Bazley's bounds for two particles in a three-dimensional trap, with Rydberg-dressed repulsion

Two particles in ℝ³ have H = ½(p₁² + p₂² + r₁² + r₂²) + V in oscillator units, with V = 200/(1 + r⁶) at distance r. E is the lowest level with relative angular momentum 3 (as for polarized fermions) and an unexcited centre of mass.

Bounds are rounded outwards (lower ones down, upper ones up). Gaps come from the printed numbers.

Write the state as f(r) times the free r³ exp(−r²/4). On f, H = 6 + K + V, and means ⟨…⟩ have the weight r⁸ exp(−r²/2). Here Krᵏ = k rᵏ − k(k + 7) rᵏ⁻², so Kr² = −18 + 2r². ⟨Krᵏ⟩ = 0 gives ⟨r²⟩ = 9, ⟨r⁴⟩ = 99, ⟨r⁶⟩ = 1287, ⟨r⁸⟩ = 19305 and ⟨r¹⁰⟩ = 328185.

K has eigenfunctions f₀ = 1 and f₁ = 1 − (1/9)r², at 0 and 2, and ⟨f₁²⟩ = ⟨1 − (2/9)r² + (1/81)r⁴⟩ = 1 − 2 + 11/9 = 2/9. If P projects on the first n, Schwarz's inequality gives Bazley's V ≥ P(PV⁻¹P)⁻¹P. K plus this smaller operator is an n × n matrix with all other levels untouched, so its levels are lower bounds. V⁻¹ = (1 + r⁶)/200 needs
⟨f₀|1 + r⁶|f₀⟩ = ⟨1 + r⁶⟩ = 1 + 1287 = 1288
⟨f₀|1 + r⁶|f₁⟩ = ⟨1 − (1/9)r² + r⁶ − (1/9)r⁸⟩ = 1 − 1 + 1287 − 2145 = −858
⟨f₁|1 + r⁶|f₁⟩ = ⟨1 − (2/9)r² + (1/81)r⁴ + r⁶ − (2/9)r⁸ + (1/81)r¹⁰⟩ = 9440/9.
Normalized, V⁻¹ ≈ [[6.440, −9.100], [−9.100, 23.60]], which is inverted before rounding.
n = 1 gives the level 200/1288 ≈ 0.155 < 2, so E − 6 ≥ 0.155.
For n = 2, inverting and adding K gives [[0.341, 0.132], [0.132, 2.093]], with lowest eigenvalue 1.217 − √(0.876² + 0.132²) ≈ 0.331 < 4, so E − 6 ≥ 0.331.

Rayleigh–Ritz in the same functions gives upper bounds. Here are the bounds on E − 6, with gaps relative to V's shift of this level, about 0.583.
n | lower | upper | gap
1 | 0.155 | 1.455 | 223%
2 | 0.331 | 0.644 | 54%
4 | 0.528 | 0.586 | 9.9%
8 | 0.5809 | 0.5843 | 0.58%
16 | 0.58214 | 0.58284 | 0.12%
32 | 0.582787 | 0.582804 | 0.0029%
Inner projections and Rayleigh–Ritz on 24 powers of r, odd ones included (0.29 s), give 0.58280038 ≤ E − 6 ≤ 0.58280095. Altogether 6.58280038 ≤ E ≤ 6.58280095.